Raising a lower bound with T1 and T2 operators, a few at a time: the π electrons of 1,3,5-triazine

1,3,5-triazine (C₃H₃N₃, SMILES c1ncncn1, with its heavy atoms numbered from the left). Bond lengths in Å: C1–N2, N2–C3, C3–N4, N4–C5, C5–N6, C1–N6 1.32. We keep 6 electrons in 6 delocalized RHF/6-31G orbitals, named by their main parts, and freeze the other 36. Filled in the mean field: 1 = p(C1) + p(N2) + p(C3) + p(N4) + p(C5) + p(N6), 2 = p(N2) + p(C3) − p(C5) − p(N6), 3 = p(C1) + p(N2) − p(C3) − p(N4) − p(C5) + p(N6). Empty: 4 = p(N2) − p(C3) + p(C5) − p(N6), 5 = p(C1) − p(N2) − p(C3) + p(N4) − p(C5) − p(N6), 6 = p(C1) − p(N2) + p(C3) − p(N4) + p(C5) − p(N6).

Let a_p and b_p remove an up and a down electron from orbital p, and E_pq = a_p†a_q + b_p†b_q. Then H = Σ h_pq E_pq + ½ Σ (pq|rs) (E_pq E_rs − δ_qr E_ps) is defined by these rounded integrals, with h_pq = h_qp and (pq|rs) = (qp|rs) = (rs|pq). Any others are set to zero. That can drop small repulsion integrals. With that and the rounding, this H is only a model of the active space. Energies are in millihartree.
h11 = −2060, h22 = −1915, h33 = −1915, h44 = −1646, h55 = −1646, h66 = −1485, h16 = 25, h24 = −25, h35 = 25
(11|11) = 327, (11|22) = 324, (11|33) = 324, (11|44) = 329, (11|55) = 329, (11|66) = 335, (22|22) = 354, (22|33) = 293, (22|44) = 350, (22|55) = 305, (22|66) = 335, (33|33) = 354, (33|44) = 305, (33|55) = 350, (33|66) = 335, (44|44) = 373, (44|55) = 312, (44|66) = 348, (55|55) = 373, (55|66) = 348, (66|66) = 358
(12|12) = 99, (13|13) = 99, (14|14) = 52, (15|15) = 52, (16|16) = 42, (23|23) = 30, (24|24) = 88, (25|25) = 51, (26|26) = 56, (34|34) = 51, (35|35) = 88, (36|36) = 56, (45|45) = 31, (46|46) = 115, (56|56) = 115
(11|16) = −9, (11|24) = 8, (11|35) = −8, (22|13) = 27, (22|15) = −36, (22|16) = −17, (22|24) = 30, (22|36) = −39, (22|56) = 21, (33|13) = −27, (33|15) = 36, (33|16) = −17, (33|35) = −30, (33|36) = 39, (33|56) = −21, (44|13) = −5, (44|15) = −38, (44|16) = −2, (44|24) = −6, (44|35) = −7, (44|36) = −37, (44|56) = −13, (55|13) = 5, (55|15) = 38, (55|16) = −2, (55|24) = 7, (55|35) = 6, (55|36) = 37, (55|56) = 13, (66|16) = −15, (66|24) = 13, (66|35) = −12
(12|14) = 6, (12|23) = 27, (12|25) = −68, (12|26) = −25, (12|34) = 68, (12|45) = 5, (12|46) = −102, (13|15) = −6, (13|24) = 68, (13|35) = 68, (13|36) = −25, (13|56) = 102, (14|23) = 36, (14|26) = −51, (14|45) = −38, (14|46) = 4, (15|36) = 51, (15|56) = 4, (16|24) = −40, (16|35) = 40, (23|25) = −15, (23|26) = −39, (23|34) = 15, (23|45) = −23, (23|46) = −21, (24|35) = 10, (24|36) = −14, (24|56) = 74, (25|26) = 14, (25|34) = −47, (25|45) = −7, (25|46) = 74, (26|34) = −14, (26|45) = 37, (26|46) = 18, (34|45) = 7, (34|46) = −74, (35|36) = −14, (35|56) = 74, (36|56) = −18, (45|46) = −13

E₀ is the lowest energy of this finite-basis H for 6 electrons with total spin 0. ⟨H⟩ is linear in the moments γ_pq = ⟨E_pq⟩ and Γ(pq|rs) = ⟨E_pq E_rs⟩ − δ_qr γ_ps, the spin-free one- and two-electron reduced density matrices (RDMs). As H is real, we can take the state to be real, with γ_pq = γ_qp and Γ(pq|rs) = Γ(rs|pq) = Γ(qp|sr). Minimizing ⟨H⟩ over all values of the moments that meet a chosen set of necessary conditions is a semidefinite program, and gives a lower bound (the variational 2-RDM method, or bootstrap).

Our operators are the excitations E_pq, the triplet excitations M_pq = √6 b_p†a_q, the singlet pairs S_pq = b_q a_p + b_p a_q, the triplet pairs T_pq = √6 a_q a_p, the hole pairs S† and T†, and c_p = √2 a_p and c†. The square roots only clear fractions. Averaging a state over all directions of its spin leaves γ and Γ unchanged, so we always do so, for trial states too. Then γ and Γ determine the averages of our operators' products, through ⟨a_p†a_q⟩ = γ_pq/2, ⟨a_p†b_r†b_s a_q⟩ = [2Γ(pq|rs) + Γ(ps|rq)]/6 and ⟨a_p†a_r†a_s a_q⟩ = [Γ(pq|rs) − Γ(ps|rq)]/6, and the same with a and b exchanged.

The N-representability conditions that we impose are:
- Sum rules, two for the number of electrons and one for the total spin: Σ γ_pp = 6, Σ_r Γ(pq|rr) = 5γ_pq and Σ_r Γ(pr|rq) = −γ_pq.
- The square O†O has ⟨O†O⟩ ≥ 0 for every real combination O of the operators in a chosen basis, so that their moment matrix ⟨A†B⟩ is positive semidefinite. It has a block for each type of operator, and the constant 1 counts as type E. Complete blocks give the P (S, T), Q (S†, T†) and G (E, M) conditions.

For a cubic operator O, the three-body terms cancel in the anticommutator {O†, O} = O†O + OO†, which we take as its square. So ⟨{O†, O}⟩ ≥ 0 is one more condition on the same moments (Erdahl). Cubic operators in the basis get blocks of their own, with entries ⟨{A†, B}⟩. The blocks Ec and Ma hold the products E_pq c_r (spin 1/2) and M_pq a_r (spin 3/2), and if complete they give the T2 condition. Sc and Ta hold S_pq c_r (spin 1/2) and T_pq a_r (spin 3/2), and give T1. Not all are independent, as S_pq c_r + S_qr c_p + S_rp c_q = 0.

This H is small enough to diagonalize, so we do that first. To make a trial state, we take the main kets of the exact lowest state, and optimize and round their amplitudes. This trial state, which we don't normalize, gives an upper bound. In its kets, pq creates the singlet pair a_p†b_q† + a_q†b_p†, and pp creates a_p†b_p†.
ψ = 500|11 22 33⟩ − 76|11 22 55⟩ − 76|11 33 44⟩ + 50|11 25 34⟩ − 35|12 33 46⟩ + 35|13 22 56⟩ − 22|22 33 44⟩ − 22|22 33 55⟩ − 22|22 33 66⟩ − 21|11 22 66⟩ − 21|11 33 66⟩ + 15|11 44 55⟩ − 14|11 22 44⟩ − 14|11 24 33⟩ − 14|11 33 55⟩ + 13|11 22 35⟩ + 11|11 24 35⟩ − 10|16 24 33⟩ + 9|16 22 35⟩ + 8|12 46 55⟩ − 8|13 44 56⟩ + 8|22 55 66⟩ + 8|33 44 66⟩ + 6|11 22 56⟩ − 6|11 23 46⟩ − 6|11 33 56⟩ − 5|25 34 66⟩ + 4|11 24 55⟩ − 4|11 26 45⟩ − 4|11 35 44⟩ + 4|11 36 44⟩ − 4|11 36 55⟩ + 4|11 44 66⟩ + 4|11 55 66⟩ − 4|14 23 55⟩ − 4|15 33 44⟩ + 4|16 22 33⟩ + 4|22 44 55⟩ + 4|33 44 55⟩ − 3|13 24 56⟩ + 3|15 22 44⟩ + 3|16 24 55⟩ − 3|16 35 44⟩ + 2|14 23 66⟩ + 2|14 26 35⟩ − 2|15 22 66⟩ + 2|15 33 66⟩ − 2|24 35 66⟩ + 2|26 33 45⟩ − 2|44 55 66⟩
Its energy is U ≈ −7519.993, and its correlation energy, counted from its first ket, is 83. The orbitals hold 1.96, 1.90, 1.90, 0.10, 0.10 and 0.04 electrons. By the gap we mean U minus the lower bound, and by a gain or loss a rise or fall of the lower bound. We also use E₀ to judge our progress and decide when to stop.

We start with every linear and quadratic operator in the basis. The bound is then −7535.05.

At each step we look for single operators or small groups that would rule out the current minimizer, and shortlist them, mainly by cheap estimates that use ψ. We try each candidate by solving again, and keep the one that raises the bound most per operator. Those that we show or work through are picked afterwards: the winner, and a sample that favours large gains and violations. Choices are made before rounding, and ties or very near ties are broken arbitrarily. Gains, losses and computed bounds follow from the rounded gaps, so a very small gain or loss shows as zero. Moments, matrix entries, weights and other diagnostics are each rounded from unrounded values, so they can disagree in the last digits, or show as zero when small. Numbers are computed in floating point unless they are called proved. Proved bounds are rounded outwards, and the windows between them come from the printed numbers, as do percentages. By the minimizer we mean the optimal moments, taken near their analytic centre if they aren't unique.

The dual solution is a certificate: it writes ⟨H⟩ as the bound plus nonnegative terms, such as weighted squares. A term's slack is its value in ψ, so the slacks add up to the gap and show where the bound, or ψ, falls short. In a tight certificate, an operator's square can therefore have a large weight only if the operator nearly annihilates ψ. A certificate's split into squares isn't unique, so squares that we quote in different places can come from different splits.

Step 1. The gap is 15.06. We try 16 candidates, and show 5.
Slack in each block or other part of the certificate, leaving out any that rounds to zero: E 3.6, M 6.0, S 2.5, S† 2.0, T 0.9, T† 0.1.
Terms with most slack, taking at most one from each block: the square of E46 − 0.96 E12 + 0.87 E25 − 0.87 E34 + … with weight 54 has 1.2; the square of M15 − 0.84 M13 + 0.8 M36 + 0.63 M56 + … with weight 10 has 1.1.
The off-diagonal moments that lower the minimizer's energy most, relative to ψ, are Γ(36|36) = −0.16 (−0.08 in ψ; coefficient 56 in ⟨H⟩, counting every term with this moment), Γ(26|26) = −0.16 (−0.08 in ψ; coefficient 56 in ⟨H⟩) and Γ(25|34) = 0.37 (0.33 in ψ; coefficient −94 in ⟨H⟩).
Gains from some candidates: M13a4, M31a4 and M32a6 → 1.08; M31a4 → 0.17; M41a5, M43a6, M52a6 and M63a4 → 1.61; M51a4, M52a6 and M62a5 → 1.26; T12a3, T14a5, T25a6 and T34a6 → 1.92.
A larger group can help where its members can't. So when progress is slow, we may also add many of a block's operators at once, and repeatedly drop those that the certificate needs least. Of the groups along the way that are small enough for one step (never over 14) and keep over 15% of the gain that the pruning starts with, we take the one that gains most per operator. Blocks that are hardly violated or lack fewer than four operators are left out. A dash means that the operators added gain too little to be worth pruning, or that pruning left no such group. In blocks Ec, Ma and Sc the pruning starts from only 64 of the missing operators.
block | lowest eigenvalue if complete | missing operators | gain from all | group left by pruning | its gain | per operator
Ec | −0.10 | 216 | 14.16 | – | – | –
Ma | −0.11 | 90 | 9.31 | M12a5, M21a5, M41a6, M42a4, M43a5 | 1.47 | 0.29
Sc | −0.11 | 90 | 11.56 | S11c4, S12c6, S22c4, S33c4, S35c2, S66c4 | 2.22 | 0.37
Ta | −0.068 | 20 | 3.60 | T12a6, T13a6, T14a5, T15a6, T23a4, T23a5, T24a5, T24a6, T25a6, T35a6 | 1.04 | 0.10
We keep T12a3, T14a5, T25a6 and T34a6.

If a square averages to −v at the minimizer, forcing it up to zero should raise the bound by about kv²/2, where k is its stiffness. A new operator often gains more than that, since it allows other squares too. One extra solve gives the stiffness of every square: 1/k = gᵀ(∇²Φ)⁻¹g, where g is the gradient of that average with respect to the independent moments, and Φ = −μ Σ log det is the interior-point solver's barrier, summed over the blocks and scalar inequalities, at the central path's point with μ = gap/200.

Step 2. The gap is 13.14. We try 29 candidates, and show 9.
(a) The minimizer has γ55 = 0.113 (0.097 in ψ) and Γ(22|33) = 3.624 (3.649 in ψ). For A = T12a6 and B = T23a5,
⟨{A†, A}⟩ = 6 − 3γ11 − 3γ22 − 3γ66 + Γ(11|22) + Γ(11|66) − Γ(12|21) − Γ(16|61) + Γ(22|66) − Γ(26|62) = 0.042
⟨{A†, B}⟩ = −Γ(13|65) + Γ(15|63) = 0.053, ⟨{B†, B}⟩ = 6 − 3γ22 − 3γ33 − 3γ55 + Γ(22|33) + Γ(22|55) − Γ(23|32) − Γ(25|52) + Γ(33|55) − Γ(35|53) = 0.047
So O = A − B has ⟨{O†, O}⟩ = −0.017, against 0.014 in ψ.
Adding T12a6 and T23a5 would give the enlarged matrix the lowest eigenvalue −0.025, whose eigenvector's square has stiffness 840, which suggests a gain of 0.26. They gain 0.35, though neither helps alone.
(b) The minimizer has Γ(55|66) = 0.042 (0.019 in ψ) and Γ(56|56) = 0.029 (0.017 in ψ; coefficient 115 in ⟨H⟩). For A = M52a6, B = M43a6 and C = M62a5,
⟨{A†, A}⟩ = 3γ55 − 2Γ(22|55) + Γ(22|66) − Γ(25|52) − Γ(26|62) − 2Γ(55|66) − Γ(56|65) = 0.023
⟨{A†, B}⟩ = −2Γ(23|45) − Γ(25|43) = −0.023, ⟨{B†, B}⟩ = 3γ44 − 2Γ(33|44) + Γ(33|66) − Γ(34|43) − Γ(36|63) − 2Γ(44|66) − Γ(46|64) = 0.02
⟨{A†, C}⟩ = −3Γ(56|56) = −0.086, ⟨{B†, C}⟩ = 0, ⟨{C†, C}⟩ = 3γ66 + Γ(22|55) − 2Γ(22|66) − Γ(25|52) − Γ(26|62) − 2Γ(55|66) − Γ(56|65) = 0.16
So O = A + 0.5B + 0.5C has ⟨{O†, O}⟩ = −0.041, against 0.046 in ψ.
Adding M43a6, M52a6 and M62a5 would give eigenvalue −0.028 and stiffness 340, so we expect 0.13. They gain 0.19, though none of them helps alone.
(c) The minimizer has γ44 = 0.113 (0.097 in ψ). For A = S44c2, B = S45c3 and C = S46c1,
⟨{A†, A}⟩ = 8 − 4γ22 − 8γ44 + 4Γ(22|44) + 4Γ(44|44) = 0.027
⟨{A†, B}⟩ = 2Γ(23|45) = 0.042, ⟨{B†, B}⟩ = 4 − 2γ33 − 2γ44 − 2γ55 + Γ(33|44) + Γ(33|55) + 2Γ(44|55) + 2Γ(45|54) = 0.06
⟨{A†, C}⟩ = 2Γ(12|64) = 0.058, ⟨{B†, C}⟩ = Γ(13|65) = −0.03, ⟨{C†, C}⟩ = 4 − 2γ11 − 2γ44 − 2γ66 + Γ(11|44) + Γ(11|66) + 2Γ(44|66) + 2Γ(46|64) = 0.09
So O = A − 0.6B − 0.6C has ⟨{O†, O}⟩ = −0.061, against 0.0084 in ψ.
Adding S44c2, S45c3 and S46c1 would give eigenvalue −0.034 and stiffness 740, so we expect 0.43. They gain 1.11, though none of them helps alone.
Gains from other candidates: M43a6, M52a6 and M63a4 → 0.18; S13c6, S23c4 and S33c5 → 1.03; S15c6, S45c2 and S55c3 → 0.58; T12a5, T12a6 and T23a5 → 0.46; T12a6, T13a4 and T23a5 → 0.42; T14a6 and T34a5 → 0.21.
We keep S44c2, S45c3 and S46c1. Since S46c1 takes an electron from the nearly empty orbital 6, and its adjoint puts an electron into the nearly full orbital 1, both nearly annihilate ψ, and its square averages to only 0.079 there. The new certificate has S46c1 in the square of S46c1 − 0.98 S44c2 + 0.98 S45c3, with weight 23, and its cross terms with S46c1 supply −88 of the coefficient −204 of Γ(12|64) in ⟨H⟩.

Step 3. The gap is 12.03. We try 30 candidates, and show 7.
The minimizer has γ44 = 0.110 (0.097 in ψ) and γ24 = −0.023 (−0.047 in ψ; coefficient −50 in ⟨H⟩). For A = S44c2, B = S45c3, C = S46c1 and D = S22c4,
⟨{A†, A}⟩ = 8 − 4γ22 − 8γ44 + 4Γ(22|44) + 4Γ(44|44) = 0.0799
⟨{A†, B}⟩ = 2Γ(23|45) = 0.0246, ⟨{B†, B}⟩ = 4 − 2γ33 − 2γ44 − 2γ55 + Γ(33|44) + Γ(33|55) + 2Γ(44|55) + 2Γ(45|54) = 0.0541
⟨{A†, C}⟩ = 2Γ(12|64) = 0.0543, ⟨{B†, C}⟩ = Γ(13|65) = −0.0289, ⟨{C†, C}⟩ = 4 − 2γ11 − 2γ44 − 2γ66 + Γ(11|44) + Γ(11|66) + 2Γ(44|66) + 2Γ(46|64) = 0.0816
⟨{A†, D}⟩ = 4γ24 − 4Γ(22|24) − 4Γ(24|44) = 0.0051, ⟨{B†, D}⟩ = −2Γ(23|25) = −0.0014, ⟨{C†, D}⟩ = −2Γ(12|62) = −0.0076, ⟨{D†, D}⟩ = 8 − 8γ22 − 4γ44 + 4Γ(22|22) + 4Γ(22|44) = 0.044
So O = A − B − C − 0.3D has ⟨{O†, O}⟩ = −0.0045, against 0.035 in ψ.
Adding S22c4 would give eigenvalue −0.0015 and stiffness 9200, so we expect 0.01. It gains 0.04.
Other candidates:
add | lowest eigenvector of the enlarged matrix | eigenvalue −v | eigenvector's square in ψ | k | kv²/2 | gain
S11c3, S55c3, S66c3 | S55c3 − 0.3 S66c3 + 0.06 S11c3 | −0.065 | 0.030 | 160 | 0.34 | 0.30
S15c2 | 0.6 S44c2 − 0.6 S46c1 − 0.5 S45c3 − 0.2 S15c2 | −0.0037 | 0.012 | 4800 | 0.03 | 0.10
S16c2 | S16c2 + 0.2 S46c1 + 0.08 S45c3 + … | −0.0050 | 0.018 | 770 | 0.01 | 0.01
S23c1 | 0.6 S46c1 − 0.6 S44c2 + 0.5 S45c3 − 0.06 S23c1 | −0.012 | 0.018 | 4400 | 0.32 | 0.52
S45c1 | 0.6 S46c1 − 0.6 S44c2 + 0.6 S45c3 − 0.1 S45c1 | −0.0018 | 0.012 | 9200 | 0.01 | 0.04
T14a6, T34a5 | 0.7 T34a5 + 0.6 T14a6 − 0.2 T34a6 + 0.2 T25a6 + … | −0.037 | 0.011 | 1000 | 0.68 | 0.69
We keep S23c1.

Step 4. The gap is 11.51. We try 50 candidates, and show 13.
(a) The minimizer has γ44 = 0.112 (0.097 in ψ) and γ66 = 0.049 (0.043 in ψ). For A = S14c6 and B = S46c1,
⟨{A†, A}⟩ = 4 − 2γ11 − 2γ44 − 2γ66 + 2Γ(11|44) + Γ(11|66) + 2Γ(14|41) + Γ(44|66) = 0.0442
⟨{A†, B}⟩ = −2 + γ11 + γ44 + γ66 − Γ(11|44) − Γ(14|41) + Γ(16|61) − Γ(44|66) − Γ(46|64) = −0.0641, ⟨{B†, B}⟩ = 4 − 2γ11 − 2γ44 − 2γ66 + Γ(11|44) + Γ(11|66) + 2Γ(44|66) + 2Γ(46|64) = 0.084
So O = A + 0.7B has ⟨{O†, O}⟩ = −0.0044, against 0.011 in ψ.
Adding S14c6 would give eigenvalue −0.0034 and stiffness 2000, so we expect 0.01. It gains 0.02.
(b) The minimizer has γ44 = 0.112 (0.097 in ψ) and Γ(45|54) = −0.031 (−0.007 in ψ; coefficient 31 in ⟨H⟩). For A = S45c3, B = S34c5, C = S46c1 and D = S44c2,
⟨{A†, A}⟩ = 4 − 2γ33 − 2γ44 − 2γ55 + Γ(33|44) + Γ(33|55) + 2Γ(44|55) + 2Γ(45|54) = 0.0562
⟨{A†, B}⟩ = −2 + γ33 + γ44 + γ55 − Γ(33|44) − Γ(34|43) + Γ(35|53) − Γ(44|55) − Γ(45|54) = −0.0882, ⟨{B†, B}⟩ = 4 − 2γ33 − 2γ44 − 2γ55 + 2Γ(33|44) + Γ(33|55) + 2Γ(34|43) + Γ(44|55) = 0.130
⟨{A†, C}⟩ = Γ(13|65) = −0.029, ⟨{B†, C}⟩ = Γ(15|63) = 0.025, ⟨{C†, C}⟩ = 4 − 2γ11 − 2γ44 − 2γ66 + Γ(11|44) + Γ(11|66) + 2Γ(44|66) + 2Γ(46|64) = 0.084
⟨{A†, D}⟩ = 2Γ(23|45) = 0.024, ⟨{B†, D}⟩ = 2Γ(25|43) = −0.027, ⟨{C†, D}⟩ = 2Γ(12|64) = 0.053, ⟨{D†, D}⟩ = 8 − 4γ22 − 8γ44 + 4Γ(22|44) + 4Γ(44|44) = 0.085
So O = A + 0.5B + 0.4C − 0.3D has ⟨{O†, O}⟩ = −0.011, against 0.012 in ψ.
Adding S34c5 would give eigenvalue −0.0090 and stiffness 3900, so we expect 0.16. It gains 0.26.
(c) The minimizer has γ55 = 0.110 (0.097 in ψ) and Γ(11|22) = 3.714 (3.739 in ψ). For A = T12a6 and B = T23a5,
⟨{A†, A}⟩ = 6 − 3γ11 − 3γ22 − 3γ66 + Γ(11|22) + Γ(11|66) − Γ(12|21) − Γ(16|61) + Γ(22|66) − Γ(26|62) = 0.025
⟨{A†, B}⟩ = −Γ(13|65) + Γ(15|63) = 0.055, ⟨{B†, B}⟩ = 6 − 3γ22 − 3γ33 − 3γ55 + Γ(22|33) + Γ(22|55) − Γ(23|32) − Γ(25|52) + Γ(33|55) − Γ(35|53) = 0.029
So O = A − B has ⟨{O†, O}⟩ = −0.056, against 0.014 in ψ.
Adding T12a6 and T23a5 would give eigenvalue −0.037 and stiffness 1000, so we expect 0.68. They gain 0.68, and separately they gain 0.01 and 0.00.
Gains from other candidates: M51a4, M52a6 and M62a5 → 0.43; M52a6 and M62a5 → 0.13; S11c3 and S55c3 → 0.10; S11c3, S55c3 and S66c3 → 0.29; S16c2 → 0.02; S33c2 → 0.11; S33c5 and S36c1 → 0.04; S35c4 → 0.26; S55c2 → 0.25; T14a6 and T34a5 → 0.58.
We keep T12a6 and T23a5. Since T12a6 takes an electron from the nearly empty orbital 6, and its adjoint puts an electron into the nearly full orbital 1, both nearly annihilate ψ, and its square averages to only 0.040 there. The new certificate has T12a6 in the square of T12a6 − 0.94 T23a5 + 0.29 T34a6 − 0.26 T25a6 + …, with weight 16.

Step 5. The gap is 10.83. We try 48 candidates, and show 4.
Terms with most slack: the square of E56 + E35 + 0.87 E13 + 0.8 E24 + … with weight 48 has 1.0; the square of M15 + 0.86 M44 − 0.49 M13 + 0.47 M33 + … with weight 11 has 0.8; the square of S44c2 − 0.99 S46c1 − 0.93 S45c3 + 0.06 S23c1 with weight 24 has 0.8.
Off the diagonal, the energy is lowered most by Γ(26|26) = −0.13 (−0.08 in ψ; coefficient 56 in ⟨H⟩), Γ(14|14) = −0.13 (−0.08 in ψ; coefficient 52 in ⟨H⟩), Γ(36|36) = −0.12 (−0.08 in ψ; coefficient 56 in ⟨H⟩) and Γ(15|15) = −0.12 (−0.08 in ψ; coefficient 52 in ⟨H⟩).
Gains from some candidates: S11c4 and S22c4 → 0.06; S34c5 → 0.24; S35c4 → 0.24; T12a5 → 0.12.
We again add many operators at once and prune them. In blocks Ec, Ma and Sc the pruning starts from only 64 of the missing operators.
block | lowest eigenvalue if complete | missing operators | gain from all | group left by pruning | its gain | per operator
Ec | −0.053 | 216 | 9.93 | E16c4, E42c4, E44c2, E53c4, E54c3 | 0.28 | 0.056
Ma | −0.055 | 90 | 5.10 | M11a4, M11a5, M12a6, M13a6, M21a6, M22a5, M23a5, M32a5, M41a5, M51a4, M52a6, M54a5, M61a2, M62a5 | 0.65 | 0.046
Sc | −0.069 | 86 | 7.38 | S11c2, S35c4, S55c2, S66c2 | 1.22 | 0.31
Ta | −0.028 | 14 | 0.48 | – | – | –
We keep S11c2, S35c4, S55c2 and S66c2.

Step 6. The gap is 9.61. We try 48 candidates, and show 5.
Slack by part: E 2.4, M 2.1, S 2.1, S† 1.5, Sc 1.1, Ta 0.4.
Gains from some candidates: S23c5 → 0.13; S33c4 → 0.27; S35c2 → 0.15; S55c4 → 0.28; T13a6, T23a4 and T35a6 → 0.30.
We again add many operators at once and prune them. In blocks Ec, Ma and Sc the pruning starts from only 64 of the missing operators.
block | lowest eigenvalue if complete | missing operators | gain from all | group left by pruning | its gain | per operator
Ec | −0.048 | 216 | 8.71 | – | – | –
Ma | −0.058 | 90 | 4.09 | M12a4, M22a6, M43a4, M51a6, M52a4, M55a6, M63a6 | 0.89 | 0.13
Sc | −0.069 | 82 | 6.16 | S12c6, S14c6, S22c4, S26c5, S33c4, S36c4, S45c1 | 1.32 | 0.19
Ta | −0.035 | 14 | 1.05 | T12a4, T13a6, T15a6, T23a4, T24a5, T24a6 | 0.70 | 0.12
We keep S55c4.

Step 7. The gap is 9.33. We try 48 candidates, and show 9.
add | eigenvector | −v | in ψ | k | kv²/2 | gain
M22a3, M43a4, M63a6 | 0.8 M43a4 + 0.5 M63a6 + 0.2 M22a3 | −0.014 | 0.026 | 1000 | 0.10 | 0.10
S14c6 | 0.6 S14c6 + 0.5 S46c1 + 0.4 S44c2 − 0.4 S35c4 + … | −0.0064 | 0.0067 | 4700 | 0.10 | 0.24
S15c2 | 0.8 S44c2 − 0.3 S55c2 − 0.3 S15c2 + 0.3 S45c3 + … | −0.013 | 0.025 | 820 | 0.07 | 0.14
S15c2, S35c2, S56c2 | 0.8 S44c2 + 0.3 S35c2 − 0.3 S15c2 − 0.2 S56c2 + … | −0.028 | 0.023 | 460 | 0.18 | 0.42
S16c4 | 0.8 S16c4 + 0.5 S35c4 − 0.3 S44c2 + 0.2 S66c2 + … | −0.010 | 0.0080 | 2700 | 0.14 | 0.24
S33c4 | 0.7 S46c1 − 0.6 S35c4 + 0.3 S45c3 + 0.1 S33c4 + … | −0.0026 | 0.0080 | 5800 | 0.02 | 0.07
S35c2 | 0.7 S44c2 + 0.5 S35c2 − 0.3 S45c3 − 0.2 S66c2 + … | −0.015 | 0.015 | 380 | 0.04 | 0.11
S36c4 | 0.7 S45c3 − 0.6 S44c2 + 0.4 S46c1 + 0.07 S36c4 + … | −0.00077 | 0.0084 | 32000 | 0.01 | 0.03
T13a6, T23a4, T35a6 | 0.7 T13a6 − 0.7 T23a4 + 0.3 T35a6 | −0.026 | 0.0063 | 1000 | 0.34 | 0.32
We keep S14c6.

Step 8. The gap is 9.09. We try 49 candidates, and show 9.
add | eigenvector | −v | in ψ | k | kv²/2 | gain
M12a5, M21a5, M23a6 | 0.9 M21a5 + 0.4 M12a5 + 0.3 M23a6 | −0.029 | 0.011 | 260 | 0.11 | 0.11
S11c4, S22c4 | 0.8 S22c4 − 0.4 S35c4 + 0.4 S45c3 − 0.2 S11c4 + … | −0.028 | 0.018 | 170 | 0.07 | 0.10
S13c2, S15c2, S56c2 | 0.8 S44c2 − 0.3 S56c2 + 0.3 S45c3 − 0.3 S55c2 + … | −0.033 | 0.027 | 630 | 0.34 | 0.44
S15c2, S56c2 | 0.8 S44c2 − 0.3 S15c2 − 0.3 S55c2 + 0.3 S45c3 + … | −0.024 | 0.025 | 750 | 0.22 | 0.33
S26c5 | 0.8 S44c2 − 0.4 S45c3 − 0.4 S46c1 + 0.1 S26c5 + … | −0.0015 | 0.011 | 12000 | 0.01 | 0.07
S35c2 | 0.7 S44c2 + 0.5 S35c2 − 0.3 S45c3 − 0.2 S66c2 + … | −0.019 | 0.017 | 360 | 0.06 | 0.15
T12a4, T13a6, T23a4 | 0.7 T23a4 − 0.7 T13a6 + 0.3 T12a4 | −0.025 | 0.0088 | 1100 | 0.34 | 0.33
T13a4 | 0.6 T12a6 − 0.5 T23a5 − 0.5 T14a5 − 0.2 T13a4 + … | −0.0032 | 0.0065 | 6100 | 0.03 | 0.07
T15a6, T24a5, T35a6 | 0.7 T15a6 + 0.7 T24a5 + 0.3 T35a6 | −0.025 | 0.0088 | 1100 | 0.34 | 0.33
We keep S15c2 and S56c2.

Step 9. The gap is 8.76. We try 48 candidates, and show 9.
(a) The minimizer has γ44 = 0.108 (0.097 in ψ) and Γ(22|22) = 1.847 (1.856 in ψ). For A = S22c4, B = S35c4 and C = S11c4,
⟨{A†, A}⟩ = 8 − 8γ22 − 4γ44 + 4Γ(22|22) + 4Γ(22|44) = 0.032
⟨{A†, B}⟩ = 4Γ(23|25) = 0.029, ⟨{B†, B}⟩ = 4 − 2γ33 − 2γ44 − 2γ55 + Γ(33|44) + 2Γ(33|55) + 2Γ(35|53) + Γ(44|55) = 0.031
⟨{A†, C}⟩ = 4Γ(12|12) = 0.111, ⟨{B†, C}⟩ = 4Γ(13|15) = 0.004, ⟨{C†, C}⟩ = 8 − 8γ11 − 4γ44 + 4Γ(11|11) + 4Γ(11|44) = 0.34
So O = A − 0.6B − 0.3C has ⟨{O†, O}⟩ = −0.026, against 0.033 in ψ.
Adding S11c4 and S22c4 would give eigenvalue −0.028 and stiffness 170, so we expect 0.07. They gain 0.12, and separately they gain 0.01 and 0.09.
(b) The minimizer has γ22 = 1.890 (1.902 in ψ) and Γ(12|12) = 0.028 (0.018 in ψ; coefficient 99 in ⟨H⟩). For A = M21a5, B = M12a5 and C = M23a6,
⟨{A†, A}⟩ = 3γ22 − 2Γ(11|22) + Γ(11|55) − Γ(12|21) − Γ(15|51) − 2Γ(22|55) − Γ(25|52) = 0.028
⟨{A†, B}⟩ = −3Γ(12|12) = −0.083, ⟨{B†, B}⟩ = 3γ11 − 2Γ(11|22) − 2Γ(11|55) − Γ(12|21) − Γ(15|51) + Γ(22|55) − Γ(25|52) = 0.17
⟨{A†, C}⟩ = Γ(13|56) − Γ(16|53) = −0.075, ⟨{B†, C}⟩ = 0, ⟨{C†, C}⟩ = 3γ22 − 2Γ(22|33) − 2Γ(22|66) − Γ(23|32) − Γ(26|62) + Γ(33|66) − Γ(36|63) = 0.21
So O = A + 0.4B + 0.3C has ⟨{O†, O}⟩ = −0.037, against 0.013 in ψ.
Adding M12a5, M21a5 and M23a6 would give eigenvalue −0.031 and stiffness 260, so we expect 0.12. They gain 0.11, though none of them helps alone.
Gains from other candidates: S11c4, S22c4 and S36c4 → 0.16; S13c2 → 0.11; S14c3 → 0.25; S16c5, S24c5 and S45c2 → 0.28; S35c2 → 0.11; S36c2 → 0.15; T12a4, T13a6 and T23a4 → 0.24.
We keep S14c3.

Step 10. The gap is 8.51. We try 30 candidates, and show 6.
add | eigenvector | −v | in ψ | k | kv²/2 | gain
M12a5, M21a5, M23a6 | 0.9 M21a5 + 0.4 M12a5 + 0.3 M23a6 | −0.027 | 0.010 | 280 | 0.10 | 0.09
S16c2 | 0.6 S16c2 − 0.4 S45c3 + 0.4 S44c2 − 0.4 S14c6 + … | −0.0041 | 0.010 | 1600 | 0.01 | 0.02
S26c3 | 0.6 S44c2 + 0.5 S26c3 − 0.4 S14c3 + 0.2 S45c3 + … | −0.012 | 0.013 | 2900 | 0.21 | 0.32
S33c4 | 0.6 S35c4 − 0.6 S45c3 − 0.5 S46c1 − 0.2 S33c4 + … | −0.0078 | 0.015 | 1500 | 0.05 | 0.18
S35c2 | 0.7 S44c2 + 0.5 S35c2 − 0.4 S45c3 − 0.3 S66c2 + … | −0.015 | 0.015 | 350 | 0.04 | 0.10
T13a4 | 0.7 T14a5 − 0.4 T12a6 + 0.3 T23a5 + 0.2 T13a4 + … | −0.0031 | 0.0049 | 5700 | 0.03 | 0.06
We keep S26c3.

Step 11. The gap is 8.19. We try 31 candidates, and show 6.
add | eigenvector | −v | in ψ | k | kv²/2 | gain
S22c4 | 0.6 S22c4 + 0.4 S45c3 − 0.4 S35c4 + 0.4 S26c3 + … | −0.016 | 0.016 | 410 | 0.05 | 0.17
S33c4 | 0.6 S35c4 − 0.5 S45c3 − 0.5 S46c1 − 0.2 S33c4 + … | −0.0084 | 0.013 | 1500 | 0.05 | 0.22
S35c2 | 0.7 S44c2 + 0.5 S35c2 − 0.4 S45c3 − 0.2 S66c2 + … | −0.018 | 0.014 | 320 | 0.05 | 0.11
S46c3 | 0.8 S45c3 − 0.3 S14c3 − 0.2 S46c3 − 0.2 S55c2 + … | −0.0078 | 0.013 | 3700 | 0.11 | 0.25
S56c4 | 0.6 S26c3 + 0.5 S44c2 − 0.4 S14c3 − 0.03 S56c4 + … | −0.0017 | 0.0073 | 12000 | 0.02 | 0.04
T13a6, T23a4, T35a6 | 0.7 T13a6 − 0.7 T23a4 + 0.3 T35a6 | −0.016 | 0.0059 | 1300 | 0.17 | 0.17
We keep S46c3. The new certificate has S46c3 in the square of S45c3 − 0.41 S14c3 − 0.37 S14c6 − 0.19 S35c4 − 0.17 S46c3 + …, with weight 42, and its cross terms with S46c3 supply −16 of the coefficient −42 of Γ(33|56) in ⟨H⟩.

Step 12. The gap is 7.94. We try 48 candidates, and show 8.
Terms with most slack: the square of E34 − 0.82 E46 − 0.8 E25 + 0.75 E12 + … with weight 53 has 0.9; the square of S45c3 − 0.77 S44c2 − 0.61 S14c6 − 0.23 S14c3 + … with weight 39 has 0.7.
Off the diagonal, the energy is lowered most by Γ(26|26) = −0.12 (−0.08 in ψ; coefficient 56 in ⟨H⟩), Γ(16|35) = −0.087 (−0.062 in ψ; coefficient 80 in ⟨H⟩), Γ(34|34) = −0.09 (−0.05 in ψ; coefficient 51 in ⟨H⟩) and Γ(14|14) = −0.116 (−0.082 in ψ; coefficient 52 in ⟨H⟩).
add | eigenvector | −v | in ψ | k | kv²/2 | gain
M12a5, M21a5, M23a6 | 0.9 M21a5 + 0.4 M12a5 + 0.3 M23a6 | −0.022 | 0.010 | 300 | 0.07 | 0.06
S13c4 | 0.5 S44c2 + 0.5 S26c3 − 0.3 S66c2 + 0.1 S13c4 + … | −0.0012 | 0.011 | 11000 | 0.01 | 0.03
S22c4, S36c4 | 0.7 S22c4 − 0.4 S35c4 + 0.3 S26c3 + 0.3 S45c3 + … | −0.020 | 0.028 | 270 | 0.05 | 0.11
S22c4, S36c4, S66c4 | 0.9 S22c4 − 0.3 S35c4 − 0.3 S36c4 + 0.2 S26c3 + … | −0.039 | 0.029 | 210 | 0.16 | 0.21
S22c4, S66c4 | 0.8 S22c4 − 0.3 S35c4 + 0.3 S26c3 + 0.2 S45c3 + … | −0.027 | 0.020 | 220 | 0.08 | 0.16
S33c4 | 0.6 S35c4 − 0.5 S46c1 − 0.5 S45c3 − 0.2 S33c4 + … | −0.0090 | 0.013 | 1300 | 0.05 | 0.23
S45c1 | 0.8 S45c1 + 0.4 S46c3 − 0.3 S44c2 − 0.2 S56c2 + … | −0.0061 | 0.0075 | 1300 | 0.02 | 0.04
T12a4, T15a6, T24a5 | 0.7 T24a5 + 0.7 T15a6 + 0.3 T12a4 | −0.014 | 0.0057 | 1300 | 0.13 | 0.14
We keep S33c4.

At step 8 we also tried adding many operators at once and pruning them, but got no better small group. With 22 operators added, the bound is −7527.70 and the gap is 7.71. We stop here, after trying two more steps and undoing them, because they gain little per operator. The first one's best candidate, S12c3, would gain only 0.11. Adding many operators at once and pruning them gives no better small group.

To judge what completing one block would gain, we can add up kv²/2 over the negative eigenvectors that it would have at the last minimizer:
block | lowest eigenvalue | Σ kv²/2 | gain
Ec | −0.037 | 16 | 6.81
Ma | −0.045 | 5.2 | 2.59
Sc | −0.064 | 3.7 | 4.26
Ta | −0.022 | 0.76 | 0.59
Completing every cubic block would leave a gap of 0.874.

To see which of the first 11 choices still matter, we take each out of the final basis in turn:
operators | gain when added | loss if removed now
T12a3, T14a5, T25a6, T34a6 | 1.92 | 1.74
S44c2, S45c3, S46c1 | 1.11 | 4.99
S23c1 | 0.52 | 0.73
T12a6, T23a5 | 0.68 | 0.32
S11c2, S35c4, S55c2, S66c2 | 1.22 | 2.66
S55c4 | 0.28 | 0.12
S14c6 | 0.24 | 0.51
S15c2, S56c2 | 0.33 | 0.57
S14c3 | 0.25 | 0.56
S26c3 | 0.32 | 0.42
S46c3 | 0.25 | 0.26

A cheaper search takes the candidate with the highest score per operator at each step, without trying the others. Let −v be the lowest eigenvalue that the candidate's block would have at the minimizer, and s the average in ψ of that eigenvector's square. To offset the factors √6, we divide the violations in blocks Ma and Ta by 1.5 before comparing them. From the same start, each score picks up to 14 operators, and stops sooner if it finds no candidate that fits. These are its picks, and the gap after each:
By the violation v: M21a5 → 14.89; M31a4 → 14.48; M12a5 → 14.05; M13a4 → 13.75; M23a6 → 13.15; S11c2, S44c2 and S66c2 → 13.00; S34c5 and S55c2 → 12.12; S46c1 → 11.94; S35c4 → 11.27; S35c2 → 11.13; S16c4 → 10.68.
By the relative violation v/(v + s): M31a4 → 14.89; M13a4 → 14.40; M32a6 → 13.98; M21a5 → 13.62; M12a5 → 13.15; M23a6 → 12.88; M45a6 → 12.67; M64a5 → 12.32; M54a6 → 11.82; M62a3 → 11.70; M43a5 → 11.52; M41a6 → 11.25; M62a6 → 10.95; M52a5 → 10.37.
By their product v²/(v + s): M12a5, M21a5 and M23a6 → 13.97; M13a4 and M31a4 → 13.15; S11c2, S34c5, S44c2 and S66c2 → 12.79; S55c2 → 12.12; S46c1 → 11.94; S35c4 → 11.27; S35c2 → 11.13; S16c4 → 10.68.
By the estimate kv²/2, capped at gap × v/(v + s): M51a4, M52a6 and M62a5 → 13.80; M41a5, M43a6 and M63a4 → 12.61; M12a3, M21a3 and M31a2 → 11.76; M22a4, M23a5, M32a5 and M33a4 → 11.08; M21a6 → 10.59.
The search above, which also added many operators at once and pruned them, left 9.61 after 14 operators.

The sum-of-squares certificate for the conditions that we chose, rounded to rational numbers and verified in exact arithmetic, proves E₀ ≥ −7527.70. These are some of its main squares:
weight | operator | slack
21 | M35 + 0.92 M16 − 0.77 M24 − 0.29 M53 + … | 0.6
85 | S46c1 − 0.66 S35c4 + 0.39 S14c6 − 0.24 S44c2 + … | 0.3
52 | S45c3 − 0.51 S14c6 − 0.37 S14c3 − 0.32 S44c2 + … | 0.6
40 | T14a5 + 0.42 T34a6 + 0.32 T25a6 − 0.09 T23a5 + … | 0.2
29 | S44c2 + 0.49 S26c3 − 0.31 S14c3 − 0.21 S15c2 + … | 0.6
12 | T12a6 − 0.94 T23a5 − 0.26 T25a6 + 0.23 T34a6 + … | 0.1
To see why M35 and M53 go together, note that M35|11 22 55⟩ = −M53|11 22 33⟩. These kets have amplitudes −76 and 500 in ψ, so they cancel in M35 − 0.15 M53. Its square averages to 0.087 in ψ, against 0.22 for M35 alone.

With the trial state, we have proved −7527.70 ≤ E₀ ≤ −7519.99, a window of 7.71, or 9.3% of ψ's correlation energy. Our earlier diagonalization gave E₀ ≈ −7520.33, so the lower bound is off by 7.37 and the upper by 0.34.